Eight electrons in a two-dimensional parabolic dot

N = 8 electrons have H = Σ½(pᵢ² + rᵢ²) + ΣV(rᵢⱼ) on ℝ², in oscillator units, with V = 0.5/r for each of 28 pair distances r. The ratio of the oscillator length to the effective Bohr radius is thus 0.5. E is the ground-state energy.

Bounds are rounded outwards (lower ones down, upper ones up), and the constants in the Onsager bound in the safe direction. Gaps come from the printed numbers.

Filling shells gives 2 × 1 + 4 × 2 + 2 × 3 = 16 for V = 0, of which 15 is internal. Keeping fractions x of the internal kinetic energy and y of the trap leaves 15√(xy).

Tangent: convexity in r² gives 1/r ≥ 3/(2 × 2.3) − r²/(2 × 2.3³). Over 28 pairs that uses 8 × 0.5/2.3³ = 0.32876 of the trap, so E ≥ 1 + 15√0.67124 + 21/2.3, at least 22.41.

Pairs: give them 0.15 of the kinetic energy and 0.46 of the trap, as 0.3p²/8 + 0.46r²/16 + 0.5/r each. Its levels are certified to be at least 0.4210 if even and 0.4304 if odd, and the Young diagram [2⁴] allows the most even pairs, (28 − 8)/2 = 10. So E ≥ 1 + 15√(0.85 × 0.54) + 10 × 0.4210 + 18 × 0.4304 ≥ 23.11. Giving them everything, as Hall and Post do, yields 21.93.

Onsager: centre a countercharge 8 on the centre of mass, ρ = 0, with surface density ∝ √(3.15² − ρ²). In the plane its potential is at least 6π(1 − ρ²/19.845)/3.15, and its self-energy is 19.2π/3.15. Spreading each electron on a sphere of radius 3.15/√24 costs at most √24/3.15. As field energy is positive, ΣV + 0.30154 × ½Σρᵢ² ≥ 0.5 × (28.723 − 12.442) up to rounding, so E ≥ 1 + 15√0.69846 + 8.140, at least 21.67.

From above, average the C(6, 2) determinants of least quanta at internal frequency Ω. By relative quanta q, with 1/r in units of √(πΩ/2):
q | pairs | ⟨1/r⟩ | product
0 | 49/8 | 1 | 6.125
1 | 153/10 | 1/2 | 7.650
2 | 63/20 | 1/2 | 1.575
3 | 33/10 | 3/8 | 1.238
4 | 1/8 | 3/8 | 0.047
The sum is 16.635, so the energy is 1 + 7.5(Ω + 1/Ω) + 10.424√Ω, and Ω = 0.74 gives E ≤ 25.66.

Relative to the shift 25.66 − 16, the gaps are 34% for the tangent, 26% for pairs and 41% for Onsager, so 23.11 ≤ E ≤ 25.66.

For other N:
N | free | tangent point | tangent bound | radius | Onsager | Ω | upper
4 | 6 | 1.95 | 7.58 | 3 | 7.00 | 0.8 | 8.44
7 | 13 | 2.2 | 17.99 | 3.05 | 17.20 | 0.75 | 20.53
9 | 19 | 2.35 | 27.03 | 3.2 | 26.38 | 0.74 | 31.06
16 | 44 | 2.7 | 67.46 | 3.55 | 69.07 | 0.69 | 79.15